Enclosing the natural occupation numbers of 4-nitrophenol

4-Nitrophenol, C₆H₅NO₃, has the SMILES Oc1ccc([N+](=O)[O-])cc1, whose order numbers its heavy atoms. It is held planar, with these (y, z) in Å: O1 (−0.12, 3.00), C2 (−0.06, 1.65), C3 (1.16, 0.95), C4 (1.17, −0.44), C5 (−0.05, −1.12), N6 (−0.04, −2.59), O7 (1.05, −3.16), O8 (−1.13, −3.16), C9 (−1.27, −0.44), C10 (−1.27, 0.94), H on O1 (0.77, 3.37). The other hydrogens lie on the outer bisectors, with C–H = 1.09 Å. Ĥ is the Coulomb Hamiltonian of 8 of its 12 valence π electrons (64 electrons in all are frozen) in 8 orbitals: π₃² π₄² π₅² π₆² of Hartree–Fock (RHF) in 6-31G, and the 4 virtual π combinations closest to the STO-3G space. Its rounded integrals define a finite-basis problem, not the continuum one. Energies are in mEh, with totals counted from E(RHF) = −508.797 Eh. The Fock levels are π₃ −523 (22% on C5), π₄ −444 (50% each on O7 and O8), π₅ −384 (29% on C3), π₆ −360 (29% on C5), π₇ 89 (30% on N6), π₈ 192, π₉ 217 (28% on C2) and π₁₀ 417. Percentages are uncertified weights of orbitals on atoms and, below, of vectors in excitations i → a of the RHF determinant (only the largest are listed).

ψ is the lowest of 1764 ¹A′ states (in Cs), and n₁ ≥ … ≥ n₈ are the eigenvalues of its spin-summed one-electron density matrix. Given sharp floors L under its energy and β under the next level, bound them from the energies E and occupations of trial states φ: Ritz vectors in the Hartree–Fock determinant's Krylov spaces. Bounds are rounded outwards. Widths are taken from the printed bounds; other table entries, intermediate steps and diagnostics use unrounded values.

As an exception, sums of occupations come from their rounded bounds. The margin (±) from Weyl's inequality is rounded up.

The second ¹A′ level (35% π₆ → π₈), rounded down, is β = 141. A verified Cholesky factorization of Ĥ − β plus a rank-one term proves that only ψ lies below it (this step needs the whole matrix, and is not timed below). A converged Temple bound gives L ≈ −94.138. By Eckart, the angle between φ and ψ has sin²θ ≤ (E − L)/(β − L). Half of any orbital's occupation is a probability, sin²α, and no measurement separates two states by more than their angle, so α moves by at most θ. By min–max this holds for each n_k.

Krylov 4 lies 1.3183 above L, so θ ≤ arcsin √(1.3183/235.138) ≈ 0.07495. Its n₅ = 0.1104 has α = 0.2372, so ψ's lies between 2 sin²(0.2372 − θ) and 2 sin²(0.2372 + θ), in [0.052, 0.189]. Its n₄ = 1.8948 has α = 1.3394, so ψ's lies between 2 sin²(1.3394 − θ) and 2 sin²(1.3394 + θ), in [1.818, 1.952]. Weyl's inequality with the trace distance gives only n₅ = 0.1104 ± 0.150, which does not even prove it positive. The last column divides by the uncertified true n₅ = 0.112.
φ | dimension | ms to find φ | E − L | θ ≤ | true θ (uncertified) | n₄ of φ | of ψ | n₅ of φ | of ψ | width/n₅
RHF | 1 | <0.1 | 94.1 | 0.686 | 0.38 | 2 | [1.199, 2] | 0 | [0, 0.801] | 7.2
Krylov 2 | 2 | 4 | 15.6 | 0.261 | 0.16 | 1.9440 | [1.654, 2] | 0.0590 | [0, 0.353] | 3.2
Krylov 4 | 4 | 6 | 1.32 | 0.0750 | 0.056 | 1.8948 | [1.818, 1.952] | 0.1104 | [0.052, 0.189] | 1.2
Krylov 6 | 6 | 8 | 0.217 | 0.0305 | 0.023 | 1.8946 | [1.865, 1.921] | 0.1121 | [0.085, 0.142] | 0.51
Krylov 8 | 8 | 11 | 0.0187 | 0.00893 | 0.0057 | 1.8965 | [1.888, 1.905] | 0.1104 | [0.102, 0.119] | 0.15
Krylov 12 | 12 | 16 | 0.000178 | 0.000870 | 0.00059 | 1.8947 | [1.8939, 1.8955] | 0.1118 | [0.1110, 0.1127] | 0.015

With Krylov 12's θ ≤ 0.000870:
occupation | φ's natural orbital | in φ | α | in ψ
n₁ | 95% π₃ | 1.97413 | 1.45682 | [1.97373, 1.97453]
n₂ | 87% π₆ | 1.93217 | 1.38558 | [1.9315, 1.9328]
n₃ | 91% π₅ | 1.92560 | 1.37670 | [1.9249, 1.9263]
n₄ | 99% π₄ | 1.89470 | 1.33928 | [1.8939, 1.8955]
n₅ | 97% π₇ | 0.11181 | 0.23870 | [0.1110, 0.1127]
n₆ | 99% π₈ | 0.07361 | 0.19305 | [0.0729, 0.0743]
n₇ | 95% π₉ | 0.06313 | 0.17861 | [0.0625, 0.0638]
n₈ | 99% π₁₀ | 0.02486 | 0.11172 | [0.02447, 0.02525]

The weak occupations, from n₅ on, add up to [0.2708, 0.2761], while 8 less the others gives [0.2708, 0.2760]. Between 0.02 and 1.98, a common rule for choosing active orbitals, lie n₁ to n₈, and provably no others. Lowering L by 0.1 would widen n₅ to [0.093, 0.132], by 1 to [0.059, 0.180] and by 10 to [0.002, 0.367].